Which orbitals give the best lower bound from a few operators: 4 electrons in 5 orbitals of lithium acetylide

Lithium acetylide (C₂HLi, SMILES [Li]C#C, with its heavy atoms numbered from the left). Bond lengths in Å: C2–C3 1.21; C3–H 1.06. We keep 4 electrons in 5 atom-centred combinations of RHF/def2-SVP orbitals, and freeze the other 12. They are 1 = sp(C3→H), 2 = s(H), 3 = p(C2), 4 = p(C3), 5 = p(Li).

Let a_p and b_p remove an up and a down electron from orbital p, and E_pq = a_p†a_q + b_p†b_q. Then H = Σ h_pq E_pq + ½ Σ (pq|rs) (E_pq E_rs − δ_qr E_ps) is defined by these rounded integrals, with h_pq = h_qp and (pq|rs) = (qp|rs) = (rs|pq). Any others are set to zero. That can drop small repulsion integrals. With that and the rounding, this H is only a model of the active space. Energies are in millihartree.
h11 = −1858, h22 = −1403, h33 = −1102, h44 = −1592, h55 = −482, h12 = −448, h34 = −154, h35 = −67, h45 = 15
(11|11) = 846, (11|22) = 522, (11|33) = 315, (11|44) = 624, (11|55) = 141, (22|22) = 823, (22|33) = 214, (22|44) = 385, (22|55) = 116, (33|33) = 639, (33|44) = 356, (33|55) = 213, (44|44) = 615, (44|55) = 151, (55|55) = 266
(12|12) = 15, (13|13) = 3, (14|14) = 78, (24|24) = 5, (34|34) = 7, (35|35) = 3
(11|12) = −4, (11|34) = −24, (11|45) = −8, (22|12) = 14, (22|34) = −11, (33|12) = −7, (33|34) = −12, (33|35) = −12, (44|12) = −13, (44|34) = −10, (44|45) = −6, (55|34) = −2, (55|45) = −2
(13|14) = −12, (14|15) = −2, (14|24) = 2

E₀ is the lowest energy of this finite-basis H for 4 electrons with total spin 0. ⟨H⟩ is linear in the moments γ_pq = ⟨E_pq⟩ and Γ(pq|rs) = ⟨E_pq E_rs⟩ − δ_qr γ_ps, the spin-free one- and two-electron reduced density matrices (RDMs). As H is real, we can take the state to be real, with γ_pq = γ_qp and Γ(pq|rs) = Γ(rs|pq) = Γ(qp|sr). Minimizing ⟨H⟩ over all values of the moments that meet a chosen set of necessary conditions is a semidefinite program, and gives a lower bound (the variational 2-RDM method, or bootstrap).

Our operators are the excitations E_pq, the triplet excitations M_pq = √6 b_p†a_q, the singlet pairs S_pq = b_q a_p + b_p a_q, the triplet pairs T_pq = √6 a_q a_p, the hole pairs S† and T†, and c_p = √2 a_p and c†. The square roots only clear fractions. Averaging a state over all directions of its spin leaves γ and Γ unchanged, so we always do so, for trial states too. Then γ and Γ determine the averages of our operators' products. Normal ordering gives
⟨E_pq†E_rs⟩ = δ_pr γ_qs + Γ(qp|rs)
⟨M_pq†M_rs⟩ = 3δ_pr γ_qs − Γ(qp|rs) − 2Γ(qs|rp)
⟨S_pq†S_rs⟩ = Γ(pr|qs) + Γ(ps|qr)
⟨T_pq†T_rs⟩ = Γ(pr|qs) − Γ(ps|qr)

The N-representability conditions that we impose are:
- Sum rules, two for the number of electrons and one for the total spin: Σ γ_pp = 4, Σ_r Γ(pq|rr) = 3γ_pq and Σ_r Γ(pr|rq) = 0.
- Box bounds: 0 ≤ γ_pp ≤ 2, 0 ≤ Γ(pp|qq) ≤ 4, and any other γ is within ±1 and Γ within ±2.
- ⟨A†A⟩ ≥ 0 for each single operator A above.
- The square O†O has ⟨O†O⟩ ≥ 0 for every real combination O of the operators in a chosen basis, so that their moment matrix ⟨A†B⟩ is positive semidefinite. It has a block for each type of operator, and the constant 1 counts as type E. Complete blocks give the P (S, T), Q (S†, T†) and G (E, M) conditions.

This H is small enough to diagonalize, so we do that first. To make a trial state, we take the main kets of the exact lowest state, and optimize and round their amplitudes. This trial state, which we don't normalize, gives an upper bound. In its kets, pq creates the singlet pair a_p†b_q† + a_q†b_p†, and pp creates a_p†b_p†.
ψ = 100|12 34⟩ + 96|11 34⟩ + 75|12 44⟩ + 71|11 44⟩ + 69|22 34⟩ + 68|11 33⟩ + 64|12 33⟩ + 58|22 44⟩ + 43|22 33⟩ + 23|11 45⟩ + 22|12 45⟩ + 18|11 35⟩ + 15|12 35⟩ + 14|22 45⟩ + 9|22 35⟩ + 6|14 23⟩ − 4|33 44⟩ + |12 55⟩ + |14 25⟩
Its energy is U ≈ −4651.364, and its correlation energy, counted from the determinant of its most occupied natural orbitals, is 37. The orbitals hold 1.14, 0.86, 0.92, 1.03 and 0.05 electrons. By the gap we mean U minus the lower bound, and by a gain or loss a rise or fall of the lower bound. We also solve with complete blocks beforehand, and use that bound and E₀ to judge our progress and decide when to stop.

We start with these operators in the basis:
Complete blocks: S†, T†
The bound is then −5153.

A complete block is the same condition in any orbitals, but a few operators are not, and nor are the box bounds. We add up to 25 operators in these orbitals, and then start again in localized orbitals that span the same space. To set that budget, we made a first run in each set of orbitals, not shown here. Each could go past 15 operators while its gap was still large, but had to stop once it had 27 or more. They added 27 and 25 respectively, and the first was cut off with its gap still large. We took the smallest number, but at least 15. At each step we look for single operators or small groups that would rule out the current minimizer, and shortlist them, mainly by cheap estimates that use ψ. We try each candidate by solving again, and keep the one that raises the bound most per operator. Those that we show or work through are picked afterwards: the winner, and a sample that favours large gains and violations. Choices are made before rounding, and ties or very near ties are broken arbitrarily. Gains, losses and computed bounds follow from the rounded gaps, so a very small gain or loss shows as zero. Moments, matrix entries, weights and other diagnostics are each rounded from unrounded values, so they can disagree in the last digits, or show as zero when small. Numbers are computed in floating point unless they are called proved. Proved bounds are rounded outwards, and the windows between them come from the printed numbers, as do percentages. By the minimizer we mean the optimal moments, taken near their analytic centre if they aren't unique.

The dual solution is a certificate: it writes ⟨H⟩ as the bound plus nonnegative terms, such as weighted squares. A term's slack is its value in ψ, so the slacks add up to the gap and show where the bound, or ψ, falls short. In a tight certificate, an operator's square can therefore have a large weight only if the operator nearly annihilates ψ. A certificate's split into squares isn't unique, so squares that we quote in different places can come from different splits.

Step 1. The gap is 502. We try 22 candidates, and show 9.
Terms with most slack, taking at most one from each block: the square of T25† − 0.32 T24† + 0.31 T14† + 0.28 T15† + … with weight 32 has 91; the square of S34† − 0.88 S11† + 0.29 S45† − 0.29 S33† + … with weight 23 has 61.
(a) The minimizer has Γ(12|33) = 0.35 (0.90 in ψ; coefficient −14 in ⟨H⟩, counting every term with this moment), Γ(22|33) = 1.42 (0.78 in ψ), Γ(13|32) = −0.83 (−0.45 in ψ; coefficient 0 in ⟨H⟩), γ11 = 0.92, γ12 = 0.99, γ22 = 0.92, Γ(11|33) = 1.37, Γ(13|31) = 0.02 and Γ(23|32) = −0.11. For O = M31 − M32,
⟨O†O⟩ = [3γ11 − 2Γ(11|33) − Γ(13|31)] + [3γ22 − 2Γ(22|33) − Γ(23|32)] − 2[3γ12 − 2Γ(12|33) − Γ(13|32)] = 0.00 + 0.03 − 6.20 = −6.17, against 0.06 in ψ.
Adding M31 and M32 gains 123.
(b) The minimizer has Γ(33|34) = 0.84 (0.42 in ψ; coefficient −24 in ⟨H⟩), Γ(34|43) = 0.08 (0.62 in ψ; coefficient 7 in ⟨H⟩), γ44 = 0.67 (1.03 in ψ), γ33 = 0.96, γ34 = 0.98 and Γ(33|33) = 0. For O = E34 − 0.9 E33,
⟨O†O⟩ = [γ44 + Γ(34|43)] + 0.81[γ33 + Γ(33|33)] − 1.8[γ34 + Γ(33|34)] = 0.75 + 0.78 − 3.28 = −1.75, against 0.22 in ψ.
Adding E33 and E34 gains 114.
(c) The minimizer has Γ(12|22) = 0.78 (0.41 in ψ; coefficient 28 in ⟨H⟩), Γ(22|22) = 0 (0.29 in ψ), Γ(11|22) = 0.22 and Γ(12|21) = 0.22. For O = S22 − 0.9 S12,
⟨O†O⟩ = 2Γ(22|22) + 0.81[Γ(11|22) + Γ(12|21)] − 3.6Γ(12|22) = 0.00 + 0.36 − 2.81 = −2.45, against 0.04 in ψ.
Adding S12 and S22 gains 109.
Gains from other candidates: E21 and E22 → 120; M15 and M23 → 61; M15, M23 and M24 → 138; M23, M24 and M25 → 128; T34 and T35 → 108; c3, c4 and c5 → 122.
We keep M31 and M32. The operator M31 − 1.2 M32 takes an electron from the antibonding combination of sp(C3→H) and s(H), φ1 − 1.2φ2 (where φ_p is orbital p), which holds only 0.016 electrons. So its square averages to only 0.067 in ψ, against 1.8 for M31 alone. The new certificate has M31 in the square of M31 − 0.95 M32, with weight 47, and its cross terms with M31 supply −270 of the coefficient −896 of γ12 in ⟨H⟩.

Step 2. The gap is 379. We try 23 candidates, and show 9.
(a) The minimizer has Γ(34|53) = 1.35 (0.10 in ψ; coefficient 0 in ⟨H⟩), Γ(33|45) = −1.07 (0.10 in ψ; coefficient 0 in ⟨H⟩), Γ(33|44) = 0.73, Γ(33|55) = 0, Γ(34|43) = 0.73 and Γ(35|53) = 0. For O = T34 + T35,
⟨O†O⟩ = [Γ(33|44) − Γ(34|43)] + [Γ(33|55) − Γ(35|53)] + 2[Γ(33|45) − Γ(34|53)] = 0.00 + 0.00 − 4.84 = −4.84, against less than 0.01 in ψ.
Adding T34 and T35 gains 98.
(b) The minimizer has Γ(23|24) = 0.55 (0.01 in ψ; coefficient 0 in ⟨H⟩), Γ(13|24) = −0.70 (0.01 in ψ; coefficient 0 in ⟨H⟩), Γ(14|23) = −0.70 (0.01 in ψ; coefficient 0 in ⟨H⟩), Γ(11|22) = 0.36, Γ(12|21) = 0.36, Γ(12|22) = 0.59 and Γ(22|22) = 0. For O = S22 − 0.9 S12 − 0.7 S34,
⟨O†O⟩ = 2Γ(22|22) + 0.81[Γ(11|22) + Γ(12|21)] + 0.49[Γ(33|44) + Γ(34|43)] − 3.6Γ(12|22) − 2.8Γ(23|24) + 1.26[Γ(13|24) + Γ(14|23)] = 0.00 + 0.58 + 0.72 − 2.12 − 1.54 − 1.76 = −4.12, against 0.66 in ψ.
Adding S12, S22 and S34 gains 66.
(c) The minimizer has Γ(14|23) = −0.70 (0.01 in ψ; coefficient 0 in ⟨H⟩) and Γ(13|23) = 0.50 (−0.01 in ψ; coefficient 0 in ⟨H⟩). For A = M24, B = M23 and C = M31,
⟨A†A⟩ = 3γ44 − 2Γ(22|44) − Γ(24|42) = 0.80
⟨A†B⟩ = 3γ34 − 2Γ(22|34) − Γ(23|42) = 2.20, ⟨B†B⟩ = 3γ33 − 2Γ(22|33) − Γ(23|32) = 1.27
⟨A†C⟩ = −Γ(13|24) − 2Γ(14|23) = 2.09, ⟨B†C⟩ = −3Γ(13|23) = −1.51, ⟨C†C⟩ = 3γ11 − 2Γ(11|33) − Γ(13|31) = 1.45
So O = A − 0.8B − 0.8C has ⟨O†O⟩ = −6.3, against 1.4 in ψ.
Adding M23 and M24 gains 48, and separately they gain 16 and 23.
Gains from other candidates: M13 and M15 → 62; M13 and M24 → 38; M14 → 27; M15, M23 and M24 → 71; M24 → 23; c3, c4 and c5 → 117.
We keep T34 and T35. The new certificate has T34 in the square of T34 + 0.82 T35, with weight 33.

Step 3. The gap is 280.7. We try 22 candidates.
Terms with most slack: the square of S11† + 0.96 S44† + 0.4 S22† − 0.24 S34† + … with weight 14 has 39; the square of T25† + 0.51 T15† + 0.36 T24† + 0.28 T23† + … with weight 50 has 37.
The off-diagonal moments that lower the minimizer's energy most, relative to ψ, are Γ(14|14) = −0.40 (−0.01 in ψ; coefficient 78 in ⟨H⟩), γ35 = 0.40 (0.21 in ψ; coefficient −134 in ⟨H⟩) and Γ(13|14) = 0.64 (0.01 in ψ; coefficient −24 in ⟨H⟩).
As a check, we then solve for each operator not yet in block M, with these gains: M11 → 0.0; M12 → 0.0; M13 → 15.7; M14 → 24.5; M15 → 1.9; M21 → 0.0; M22 → 0.0; M23 → 13.4; M24 → 20.3; M25 → 0.5; M33 → 0.0; M34 → 0.0; M35 → 0.0; M41 → 7.4; M42 → 9.3; M43 → 0.0; M44 → 0.0; M45 → 0.0; M51 → 8.4; M52 → 1.0; M53 → 0.0; M54 → 0.0; M55 → 0.0.
And for each not yet in block T: T12 → 0.0; T13 → 0.0; T14 → 0.0; T15 → 0.0; T23 → 0.0; T24 → 0.0; T25 → 0.0; T45 → 39.9.
The best of these is also the best of our candidates. We keep T45, which takes a triplet pair from p(C3) and p(Li). Since T45 takes an electron from the nearly empty p(Li), it nearly annihilates ψ, and its square averages to only 0.0001 there. The new certificate has T45 in the square of T35 − 0.43 T45 − 0.37 T34, with weight 76.

In tables, O combines the new operators, and perhaps some already in the basis, so that its square has a negative average at the minimizer.

Steps 4 to 16, showing only what we keep:
step | gap | add | O | ⟨O†O⟩ | in ψ | gain
4 | 240.8 | M51, M52 | M51 − 0.9 M52 | −3.6 | 0.23 | 50.4
5 | 190.4 | M14 | M32 − 0.9 M14 − 0.8 M31 | −5.4 | 1.2 | 29.8
6 | 160.6 | S33, S34, S44, S55 | S55 − 0.7 S34 + 0.5 S33 + 0.5 S44 | −5.7 | <0.01 | 48.4
7 | 112.2 | M11, M12 | M12 − 0.6 M11 | −1.3 | 0.03 | 38.7
8 | 73.5 | S35 | S35 − 0.7 S33 | −0.72 | 0.12 | 11.1
9 | 62.4 | S11 | S44 − 0.7 S34 + 0.5 S11 | −0.33 | 0.27 | 7.1
10 | 55.3 | S45 | S55 − 0.9 S45 | −0.87 | 0.048 | 3.7
11 | 51.6 | M13, M15 | M15 − 0.6 M13 | −0.45 | 0.17 | 7.9
12 | 43.7 | S12 | S11 − 0.8 S12 + 0.8 S44 − 0.6 S34 | −0.54 | 0.041 | 2.9
13 | 40.8 | M24 | M24 + 0.7 M14 + 0.7 M31 − 0.6 M32 | −0.32 | 0.31 | 3.7
14 | 37.1 | S22 | S22 − 0.5 S12 | −0.20 | 0.054 | 3.8
15 | 33.3 | S14, S24 | S14 − 0.9 S24 | −0.15 | 0.024 | 3.5
16 | 29.79 | M25 | M25 + 0.5 M13 | −0.11 | 0.060 | 1.30

With 25 operators added, the bound is −4679.85 and the gap is 28.49.

The sum-of-squares certificate for the conditions that we chose, rounded to rational numbers and verified in exact arithmetic, proves E₀ ≥ −4679.86. These are some of its main squares:
weight | operator | slack
106 | S11 − 0.78 S12 − 0.19 S22 + 0.11 S44 + … | 1.1
66 | S12† + 0.8 S22† + 0.46 S11† + 0.12 S44† + … | 1.2
57 | M24 + 0.76 M14 − 0.19 M25 + 0.11 M13 + … | 6.3
The operator S11 − 1.2 S12 takes an electron from the antibonding combination of sp(C3→H) and s(H), φ1 − 1.2φ2, which holds only 0.016 electrons. So its square averages to only 0.049 in ψ, against 1.1 for S11 alone.
The operator S12† + 0.9 S22† puts an electron into the bonding combination of sp(C3→H) and s(H), φ1 + 0.9φ2, which already holds 1.98 electrons. So its square averages to only 0.015 in ψ, against 1.1 for S12† alone.
The operator M24 + 1.2 M14 puts an electron into the bonding combination of s(H) and sp(C3→H), φ2 + 1.2φ1, which already holds 1.98 electrons. So its square averages to only 0.066 in ψ, against 1.7 for M24 alone.

With the trial state, we have proved −4679.86 ≤ E₀ ≤ −4651.36, a window of 28.50, or 77% of ψ's correlation energy. Our earlier diagonalization gave E₀ ≈ −4651.60, so the lower bound is off by 28.26 and the upper by 0.24.

Now take localized orbitals. In terms of the first set of orbitals χ, they are:
1 = σ(C3–H) ≈ 0.76χ1 + 0.65χ2
2 = π(C2–C3) ≈ 0.67χ3 + 0.72χ4 + 0.15χ5
3 = p(Li) ≈ −0.10χ3 − 0.12χ4 + 0.99χ5
4 = π*(C2–C3) ≈ 0.73χ3 − 0.68χ4
5 = σ*(C3–H) ≈ 0.65χ1 − 0.76χ2
The integrals are rounded afresh, so E₀ may change a little:
h11 = −2106, h22 = −1503, h33 = −497, h44 = −1176, h55 = −1155, h15 = −161, h23 = 126, h24 = 222, h34 = −97
(11|11) = 705, (11|22) = 370, (11|33) = 136, (11|44) = 397, (11|55) = 663, (22|22) = 459, (22|33) = 188, (22|44) = 474, (22|55) = 366, (33|33) = 263, (33|44) = 195, (33|55) = 135, (44|44) = 523, (44|55) = 391, (55|55) = 681
(12|12) = 20, (14|14) = 31, (15|15) = 156, (23|23) = 12, (24|24) = 130, (25|25) = 13, (34|34) = 7, (45|45) = 22
(11|15) = 16, (11|23) = −40, (11|24) = −121, (11|34) = 23, (22|15) = 79, (22|23) = −49, (22|24) = −4, (33|15) = 15, (33|23) = 10, (33|24) = 30, (33|34) = −4, (44|15) = 90, (44|23) = −53, (44|24) = 14, (44|34) = −4, (55|15) = −7, (55|23) = −41, (55|24) = −117, (55|34) = 23
(12|13) = −3, (12|14) = −24, (12|25) = 14, (12|35) = −3, (12|45) = −18, (13|14) = 4, (13|25) = −3, (13|45) = 3, (14|25) = −17, (14|35) = 4, (14|45) = 23, (15|23) = −14, (15|24) = −34, (15|34) = 8, (23|24) = 5, (24|34) = −26, (25|35) = −3, (25|45) = −16, (35|45) = 3

As before, we first diagonalize H, solve with complete blocks, and make a trial state:
ψ = 200|11 22⟩ − 32|11 44⟩ − 16|22 55⟩ − 4|11 34⟩ − 4|12 45⟩ − 3|11 33⟩ − 3|22 44⟩ + 3|44 55⟩ + 2|15 23⟩
Its energy is U ≈ −4650.906, and its correlation energy, counted from its first ket, is 37. The orbitals hold 1.98, 1.95, 0.00, 0.05 and 0.01 electrons, each rounded separately.

With the same starting basis, the bound is −5323.

Steps 1 to 8, showing only what we keep:
step | gap | add | O | ⟨O†O⟩ | in ψ | gain
1 | 672 | E24, E43, E55 | E55 + 0.8 E43 − 0.7 E24 | −5.1 | 0.05 | 374
2 | 298.3 | E42 | E24 + 0.4 E42 | −0.19 | 0.11 | 37.9
3 | 260.4 | 1 | E43 − 0.6 | −0.51 | 0.35 | 32.0
4 | 228.4 | E15, E44 | E15 + E44 | −1.4 | 0.12 | 55.0
5 | 173.4 | E23, E33 | E23 + 0.9 E33 − 0.8 E55 | −1.8 | 0.02 | 66.0
6 | 107.4 | E34 | E34 + E43 | −2.4 | 0.07 | 36.8
7 | 70.6 | E51 | E23 − 0.7 E15 − 0.3 E51 | −0.12 | 0.10 | 11.3
8 | 59.3 | S44, S55 | S44 + S55 | −7.3 | 0.14 | 18.8

Step 9. The gap is 40.5. We try 22 candidates, and show 13.
Slack in each block or other part of the certificate, leaving out any that rounds to zero: single operators 0.9, E 11.1, S 0.5, S† 24.7, T† 3.3.
(a) The minimizer has Γ(35|45) = −0.82 (0.00 in ψ; coefficient 6 in ⟨H⟩), Γ(33|44) = 0.02, Γ(34|43) = 0.02 and Γ(55|55) = 0.00. For O = S34 + S55,
⟨O†O⟩ = [Γ(33|44) + Γ(34|43)] + 2Γ(55|55) + 4Γ(35|45) = 0.04 + 0.00 − 3.28 = −3.24, against 0.03 in ψ.
Adding S34 gains 3.1.
(b) The minimizer has Γ(25|45) = 0.23 (0.00 in ψ; coefficient −32 in ⟨H⟩), γ44 = 0.06, γ55 = 0.04, Γ(22|55) = 0.04, Γ(25|52) = −0.04, Γ(44|55) = 0.05 and Γ(45|54) = 0.00. For O = M25 + M54,
⟨O†O⟩ = [3γ55 − 2Γ(22|55) − Γ(25|52)] + [3γ44 − 2Γ(44|55) − Γ(45|54)] − 6Γ(25|45) = 0.08 + 0.08 − 1.38 = −1.22, against 0.16 in ψ.
Adding M25 and M54 gains 2.8.
(c) The minimizer has γ34 = 0.06 (0.01 in ψ; coefficient −194 in ⟨H⟩) and γ55 = 0.043 (0.015 in ψ). For A = E55, B = E11, C = E43 and D = 1,
⟨A†A⟩ = γ55 + Γ(55|55) = 0.048
⟨A†B⟩ = Γ(11|55) = 0.006, ⟨B†B⟩ = γ11 + Γ(11|11) = 3.906
⟨A†C⟩ = Γ(34|55) = −0.013, ⟨B†C⟩ = Γ(11|34) = 0.095, ⟨C†C⟩ = γ33 + Γ(34|43) = 0.06
⟨A†D⟩ = γ55 = 0.0426, ⟨B†D⟩ = γ11 = 1.954, ⟨C†D⟩ = γ34 = 0.064, ⟨D†D⟩ = 1
So O = A + 0.6B + 0.5C − 1.3D has ⟨O†O⟩ = −0.032, against 0.014 in ψ.
Adding E11 gains 7.7.
Gains from other candidates: E22 → 7.7; E35 and E54 → 1.4; E45 and E53 → 1.4; M45 and M53 → 1.6; S11 → 1.7; S15 → 4.7; S22 → 3.9; S24 → 3.4; T14 and T45 → 2.9; T23 and T24 → 3.5.
We keep E11, which counts the electrons in σ(C3–H). The sum E11 + E55 counts the electrons in σ(C3–H) and σ*(C3–H) together, and that number fluctuates much less than its parts: its variance is 0.00087 in ψ, against 0.028 for E11 alone. The new certificate has E11 in the square of E55 − 0.84 E24 + 0.8 E11 − 0.8 E15 − 1.59 + …, with weight 141, and its cross terms with E11 supply −181 of the coefficient −322 of γ15 in ⟨H⟩.

Step 10. The gap is 32.8. We try 22 candidates.
Terms with most slack: the square of S11† − 0.85 S24† + 0.72 S15† + 0.34 S22† + … with weight 40 has 9; the square of E15 − 0.99 E33 − 0.71 E23 + 0.39 E44 + … with weight 75 has 3.7.
Off the diagonal, the energy is lowered most by Γ(11|24) = 0.08 (0.00 in ψ; coefficient −242 in ⟨H⟩), Γ(15|15) = −0.24 (−0.16 in ψ; coefficient 156 in ⟨H⟩) and γ34 = 0.06 (0.01 in ψ; coefficient −194 in ⟨H⟩).
As a check, we then solve for each operator not yet in block E, with these gains: E12 → 0.0; E13 → 0.0; E14 → 0.0; E21 → 0.0; E22 → 0.0; E25 → 0.0; E31 → 0.0; E32 → 1.9; E35 → 0.0; E41 → 0.0; E45 → 0.0; E52 → 0.0; E53 → 0.0; E54 → 0.0.
And for each not yet in block S: S11 → 1.9; S12 → 0.0; S13 → 0.0; S14 → 0.0; S15 → 4.7; S22 → 2.5; S23 → 0.0; S24 → 1.9; S25 → 0.0; S33 → 1.1; S34 → 2.6; S35 → 0.0; S45 → 0.0.
The best of these is also the best of our candidates. We keep S15, which takes a singlet pair from σ(C3–H) and σ*(C3–H). Since S15 takes an electron from the nearly empty σ*(C3–H), it nearly annihilates ψ, and its square averages to only 0.0015 there. The new certificate has S15 in the square of S15 + 0.57 S44 + 0.43 S55, with weight 17, and its cross terms with S15 supply 38 of the coefficient 46 of Γ(14|54) in ⟨H⟩.

Step 11. The gap is 28.13. We try 22 candidates, and show 11.
(a) The minimizer has Γ(35|45) = −0.96 (0.00 in ψ; coefficient 6 in ⟨H⟩), γ44 = 0.06, γ55 = 0.03, Γ(33|55) = 0.02, Γ(35|53) = 0.00, Γ(44|55) = 0.03 and Γ(45|54) = −0.02. For O = M35 − M54,
⟨O†O⟩ = [3γ55 − 2Γ(33|55) − Γ(35|53)] + [3γ44 − 2Γ(44|55) − Γ(45|54)] + 6Γ(35|45) = 0.05 + 0.14 − 5.76 = −5.57, against 0.20 in ψ.
Adding M35 and M54 gains 1.86.
(b) The minimizer has Γ(33|44) = 0.02, Γ(34|43) = 0.02 and Γ(55|55) = 0.02. For O = S34 + S55,
⟨O†O⟩ = [Γ(33|44) + Γ(34|43)] + 2Γ(55|55) + 4Γ(35|45) = 0.04 + 0.04 − 3.84 = −3.76, against 0.03 in ψ.
Adding S34 gains 2.96.
(c) The minimizer has γ33 = 0.03. For O = M45 − M53,
⟨O†O⟩ = [3γ55 − 2Γ(44|55) − Γ(45|54)] + [3γ33 − 2Γ(33|55) − Γ(35|53)] + 6Γ(35|45) = 0.05 + 0.05 − 5.76 = −5.66, against 0.04 in ψ.
Adding M45 and M53 gains 1.88.
Gains from other candidates: E53 and E54 → 1.53; M15 and M33 → 2.91; M15 and M44 → 2.95; S22 → 2.60; S23 → 0.03; T13, T14 and T35 → 4.26; T13 and T35 → 2.68; T23 and T24 → 2.07.
We keep S34, which takes a singlet pair from p(Li) and π*(C2–C3).

Step 12. The gap is 25.17. We try 22 candidates, and show 7.
Slack by part: single operators 1.4, E 7.3, S 1.3, S† 14.8, T† 0.4.
(a) The minimizer has Γ(44|44) = 0.022 (0.050 in ψ), Γ(24|24) = −0.38 (−0.31 in ψ; coefficient 130 in ⟨H⟩) and Γ(22|22) = 1.89. For O = S44 + 0.2 S22,
⟨O†O⟩ = 2Γ(44|44) + 0.08Γ(22|22) + 0.8Γ(24|24) = 0.044 + 0.151 − 0.304 = −0.109, against 0.007 in ψ.
Adding S22 gains 3.91.
(b) The minimizer has Γ(25|45) = 0.24 (0.00 in ψ; coefficient −32 in ⟨H⟩), Γ(22|44) = 0.01, Γ(24|42) = 0.01 and Γ(55|55) = 0.02. For O = S24 − S55,
⟨O†O⟩ = [Γ(22|44) + Γ(24|42)] + 2Γ(55|55) − 4Γ(25|45) = 0.02 + 0.04 − 0.96 = −0.90, against 0.027 in ψ.
Adding S24 gains 3.90.
Gains from other candidates: E13, E53 and E54 → 5.83; E25 and E54 → 2.96; M15 and M33 → 2.83; S33 → 1.22; T23 and T24 → 2.24.
We keep S22, which takes a singlet pair from π(C2–C3). To see why S44 and S22 go together, note that S44|11 44⟩ = S22|11 22⟩. These kets have amplitudes −32 and 200 in ψ, so they cancel in S44 + 0.16 S22. Its square averages to 0.0009 in ψ, against 0.10 for S44 alone. The new certificate has S22 in the square of S44 + 0.24 S34 + 0.18 S22 + 0.17 S15 + …, with weight 59, and its cross terms with S22 supply 42 of the coefficient 130 of Γ(24|24) in ⟨H⟩.

Steps 13 to 19, showing only what we keep:
step | gap | add | O | ⟨O†O⟩ | in ψ | gain
13 | 21.26 | E32 | E15 − 0.1 E32 + 0.1 E51 | −0.033 | 0.014 | 3.57
14 | 17.69 | S24 | S24 − 0.9 S55 | −0.49 | 0.022 | 2.03
15 | 15.66 | M15, M44 | M44 − 0.9 M15 | −0.56 | 0.040 | 4.05
16 | 11.61 | M43 | M43 − 0.9 M15 | −0.43 | 0.035 | 2.43
17 | 9.18 | S11 | S55 + 0.1 S11 | −0.024 | 0.0016 | 0.77
18 | 8.41 | S23 | S23 − S55 | −0.90 | 0.026 | 0.97
19 | 7.44 | S33 | S33 − S55 | −5.4 | 0.03 | 0.76

With 25 operators added, the bound is −4657.59 and the gap is 6.68.

The sum-of-squares certificate for the conditions that we chose, rounded to rational numbers and verified in exact arithmetic, proves E₀ ≥ −4657.59. These are some of its main squares:
weight | operator | slack
425 | E15 − 0.13 E55 − 0.13 E11 + 0.26 + … | 0.4
120 | E24 − 0.81 E55 − 0.78 E11 + 1.55 + … | 0.2
91 | S44 − 0.42 S34 − 0.21 S23 + 0.19 S24 + … | 0.1

With the trial state, we have proved −4657.59 ≤ E₀ ≤ −4650.90, a window of 6.69, or 18% of ψ's correlation energy. Our earlier diagonalization gave E₀ ≈ −4651.19, so the lower bound is off by 6.40 and the upper by 0.29.

Each set of orbitals has its own trial state, and complete blocks would leave them gaps of 1.841 and 1.914. So to compare them, we give how far each gap is above that:
operators added, at most | atom-centred orbitals | localized orbitals
0 | 500 | 670
5 | 239.0 | 226.5
10 | 158.8 | 68.7
15 | 60.6 | 26.22
20 | 39.0 | 13.75
25 | 26.65 | 4.77